Klein–Gordon levels of a spinless particle in the Hulthén potential, from both sides

In the continuum in two dimensions (ħ = c = 1, unit mass), (E − V)²ψ = (1 − ∇²)ψ with V = −0.0175/(e^(0.05r) − 1). The less singular solution is taken at r = 0. Bound the lowest positive E for |m| = 1 and |m| = 2. Errors are relative to the binding energy 1 − E.

Bounds are rounded outwards (lower ones down, upper ones up). Errors come from the printed numbers.

In each sector, and for any φ(r), completing a square gives 1 − ∇² ≥ M = 1 + φ′ + (2|m| + 1)φ/r − φ². A solution needs (E − V)² ≥ M somewhere, and V ≤ 0, so E ≥ inf L with L = V + √M. From above, a trial energy E < 1 is at or above the level once ⟨(E − V)²⟩ ≥ 1 + ⟨p²⟩ in some state, so any reduced radial function u gives E ≤ ⟨V⟩ + √(1 + ⟨p²⟩ − ⟨V²⟩ + ⟨V⟩²). From a simple start, and with coefficients from convex optimization, each step adds the term that does best and can be rounded and proved in interval arithmetic, with near ties going to the shorter formula. A few of the others, picked by rank, are compared with it, using unrounded and uncertified optima. The tables give L at a few radii, the lower bound's error, and the time to round and prove it. Errors are measured from the middle of a validated node count's interval.

Take |m| = 1. As V ≥ −0.35/r, N = ½ + √(1 − 0.1225) ≈ 1.43675 gives E ≥ N/√(N² + 0.1225) ≥ 0.9715 (41%).
1. With φ = 0.2/r + 0.213, M = 0.36/r² + 0.5538/r + 0.954631 and L ≥ 0.977, tightest at r ≈ 3.9 and ∞.
2. Adding r e^(−0.1r) removes 84% of the error. That gain would be 99% as large with r/(20 + r) and 49% with r/√(100 + r²). With φ = 0.14/r + 0.202 + 0.00704r e^(−0.1r), M = 0.2604/r² + 0.54944/r + 0.959196 + 0.0261888e^(−0.1r) − 0.00354816r e^(−0.1r) − 0.0000495616r²e^(−0.2r) and L ≥ 0.9793, tightest at r ≈ 2.9 and 11.
3. Adding r e^(−0.5r) removes 76% of the error. That gain would be 94% as large with r/(4 + r²) and 69% with r/√(100 + r²). With φ = 0.092/r + 0.2007 + 0.00765r e^(−0.1r) + 0.014r e^(−0.5r), φ′ + 3φ/r = 0.184/r² + 0.6021/r + 0.000765(40 − r)e^(−0.1r) + 0.007(8 − r)e^(−0.5r) and L ≥ 0.97964, tightest at r ≈ 5.4.
4. Adding r/√(4 + r²) removes 36% of the error. That gain would be 89% as large with e^(−r) and 39% with r e^(−r). With φ = 0.065/r + 0.231 + 0.0083r e^(−0.1r) + 0.0167r e^(−0.5r) − 0.03078r/√(4 + r²), φ′ + 3φ/r = 0.13/r² + 0.693/r + 0.00083(40 − r)e^(−0.1r) + 0.00835(8 − r)e^(−0.5r) − 0.03078(16 + 3r²)/(4 + r²)^(3/2) and L ≥ 0.979679, tightest at r ≈ 4.2 and 11.
A node count gives 0.979747710 < E < 0.979747711.
step | L(2) | L(4) | L(7.5) | L(12) | L(20) | error | time
1 | 0.9832 | 0.9772 | 0.9788 | 0.9804 | 0.9814 | 14% | 50 ms
2 | 0.98013 | 0.97950 | 0.97951 | 0.97932 | 0.98022 | 2.2% | 0.1 s
3 | 0.97975 | 0.97967 | 0.97965 | 0.97968 | 0.98055 | 0.53% | 0.2 s
4 | 0.979706 | 0.979680 | 0.979719 | 0.979690 | 0.980515 | 0.34% | 0.3 s
u = r^(3/2) e^(−0.24r) has ⟨p²⟩ = 36/625 = 0.0576, ⟨V⟩ ≈ −0.0478544 and ⟨V²⟩ ≈ 0.0038413, so the root is about 1.0276423 and E ≤ 0.979788 (0.20%). u = r^1.43 e^(−0.233r) has ⟨p²⟩ ≈ 0.059804034, ⟨V⟩ ≈ −0.048878707 and ⟨V²⟩ ≈ 0.004120051, so the root is about 1.028626808 and E ≤ 0.97974811 (0.0020%). The Schrödinger level, near 0.98090 with its rest mass, is too high by about 5.7%.

Take |m| = 2. As V ≥ −0.35/r, N = ½ + √(4 − 0.1225) ≈ 2.46914 gives E ≥ N/√(N² + 0.1225) ≥ 0.99010 (265%).
1. With φ = 0.8/r + 0.089, M = 2.56/r² + 0.3026/r + 0.992079 and L ≥ 0.99601, tightest at r ≈ 13 and ∞.
2. Adding e^(−0.01r) removes 98% of the error. That gain would be 97% as large with 1/(100 + r). With φ = 0.031/r + 0.0739 + 0.0683e^(−0.01r), M = 0.123039/r² + 0.3649182/r + 0.99453879 + 0.3372654e^(−0.01r)/r − 0.01077774e^(−0.01r) − 0.00466489e^(−0.02r) and L ≥ 0.99726, tightest at r ≈ 18.
3. Adding e^(−0.05r) removes 99% of the error. That gain would be 99.9% as large with r/(50 + r). With φ = 0.032/r + 0.0711 + 0.073685e^(−0.01r) − 0.004969e^(−0.05r), φ′ + 5φ/r = 0.128/r² + 0.3555/r + 0.00073685(500/r − 1)e^(−0.01r) + 0.00024845(r − 100)e^(−0.05r)/r and L ≥ 0.99728484, tightest at r ≈ 8.3, 19 and 44.
A node count gives 0.997285098 < E < 0.997285099.
step | L(7) | L(13) | L(22) | L(34) | L(50) | error | time
1 | 1.00110 | 0.99602 | 0.99681 | 0.99768 | 0.99801 | 47% | 50 ms
2 | 0.997471 | 0.997280 | 0.997265 | 0.997290 | 0.997297 | 0.92% | 0.1 s
3 | 0.99728512 | 0.99728502 | 0.99728488 | 0.99728511 | 0.99728512 | 0.0095% | 0.2 s
u = r^(5/2) e^(−0.13r) has ⟨p²⟩ = 0.0169, ⟨V⟩ ≈ −0.0110787 and ⟨V²⟩ ≈ 0.0001964, so the root is about 1.0083781 and E ≤ 0.997300 (0.55%). u = r^2.31 e^(−0.12r) has ⟨p²⟩ ≈ 0.01689316, ⟨V⟩ ≈ −0.01108171 and ⟨V²⟩ ≈ 0.00020431, so the root is about 1.00837079 and E ≤ 0.9972891 (0.15%).

Without the node counts, the best bounds above put the step from one of these levels to the next between 0.017536 and 0.017611.